Gap at charge neutrality of a Dirac cone in a centred rectangular superlattice with plane group c2mm

In the infinite plane, H = σ·p + U + mσz with p = −i∇ and

U = 0
m = 0.2 − C₁
C₁ = cos x cos y

The coordinates are the phases of the reciprocal basis vectors b₁ and b₂, the second anticlockwise of the first, and energies are in units of ħ|b₁| times the cone's velocity. Reciprocal vectors G = (h, j) have integer entries with h + j even, and |G|² = h² + 1.5j². Number the bands in order as …, −1, 1, …, continuing from the bare cones. Bound Δ = min E₁(k) − max E₋₁(k).

Bounds, including those on ‖W‖ and |k| below, are rounded outwards (lower ones down, upper ones up). Percentages and bounds on Δ come from the printed numbers.

Term-by-term estimates bound the two entries of W = U + mσz: −0.8 ≤ 0.2 − C₁ ≤ 1.2 and −1.2 ≤ −0.2 + C₁ ≤ 0.8. So ‖W‖ ≤ 1.2.

H has no lowest level, so a truncated matrix A gives no bound by itself. In the window |E| < 1.1, and for |k| ≤ 1.021, an omitted wave keeps a margin d = |G| − 1.021 − 1.2 − 1.1. If every d is positive, the omitted block of H − E has an inverse between ±1/d, even while W is being switched on. So by the Schur complement, with N states kept, bands −1 and 1 lie between levels N/2 and N/2 + 1 of A − R and the same levels of A + R, where R = Σ W|p⟩⟨p|W/d over the omitted states. A bound counts only if it falls inside the window. Where a coarse search puts the edges:

states | least d | E₋₁ at Γ, in A | certified | E₁ at Γ, in A | certified
18 | (√10 − 1.021) − 2.3 ≈ −0.16 | −0.1669 | no bound | 0.1669 | no bound
46 | (√22 − 1.021) − 2.3 ≈ 1.37 | −0.16747 | [−0.16750, −0.16744] | 0.16747 | [0.16744, 0.16750]

In A, E₋₁ is too high with 18 states, and E₁ is too low with 18 states. The lattice's symmetries, with the spin turned to match and time reversed for each reflection, leave 1/4 of the zone, a quadrilateral with corners Γ = (0, 0), (1, 0), (1, 1/6) and (0, 5/6).

k | bare cones | E₋₁ | E₁
Γ | 0, 0 | [−0.168, −0.167] | [0.167, 0.168]
(1/2, 1/2) | −0.79, 0.79 | [−0.597, −0.595] | [0.595, 0.597]
(1, 0) | −1.00, 1.00 | [−0.875, −0.873] | [0.873, 0.875]
(1, 1/6) | −1.02, 1.02 | [−0.815, −0.814] | [0.814, 0.815]

A is affine in k. On a triangle, the top Ritz value of A + R in the centre's states up to band −1 is convex, and so greatest at a corner. Six triangles give E₋₁ ≤ −0.049:

corners | top Ritz value there
Γ, (1/2, 1/12), (1/2, 1/2) | −0.063, −0.457, −0.566
Γ, (1/2, 1/2), (0, 5/12) | −0.063, −0.567, −0.437
Γ, (1, 0), (1/2, 1/12) | −0.049, −0.836, −0.493
(0, 5/12), (1/2, 1/2), (0, 5/6) | −0.462, −0.523, −0.776
(1/2, 1/12), (1, 0), (1, 1/6) | −0.487, −0.866, −0.806
(1/2, 1/12), (1, 1/6), (1/2, 1/2) | −0.483, −0.775, −0.523

For E₁, add to A − R a large multiple of the projector on the centre's states up to band −1. By its rank, the least eigenvalue is still at most the level that bounds E₁. That is concave, and so least at a corner. Six triangles give E₁ ≥ 0.049:

corners | least eigenvalue there
Γ, (1/2, 1/12), (1/2, 1/2) | 0.063, 0.457, 0.566
Γ, (1/2, 1/2), (0, 5/12) | 0.063, 0.567, 0.437
Γ, (1, 0), (1/2, 1/12) | 0.049, 0.836, 0.493
(0, 5/12), (1/2, 1/2), (0, 5/6) | 0.462, 0.522, 0.775
(1/2, 1/12), (1, 0), (1, 1/6) | 0.486, 0.866, 0.806
(1/2, 1/12), (1, 1/6), (1/2, 1/2) | 0.483, 0.774, 0.522

Conversely, E₋₁ ≥ −0.167496 at Γ and E₁ ≤ 0.167496 there too, so Δ ≤ 0.334992. The slack is the distance to that, as a share of its size. Now bisect the worst cell repeatedly, each half keeping its parent's bound if that is better.

triangles | max E₋₁ ≤ | min E₁ ≥ | Δ ≥ | slack | time
6 + 6 | −0.049 | 0.049 | 0.098 | 71% | 50 ms
24 + 24 | −0.157 | 0.157 | 0.314 | 6.3% | 0.2 s
100 + 100 | −0.167446 | 0.167446 | 0.334892 | 0.030% | 0.96 s

So 0.334892 ≤ Δ ≤ 0.334992. Discarding the cells whose bounds rule them out puts the maximum within 0.008 of Γ and the minimum within 0.008 of Γ, up to symmetry.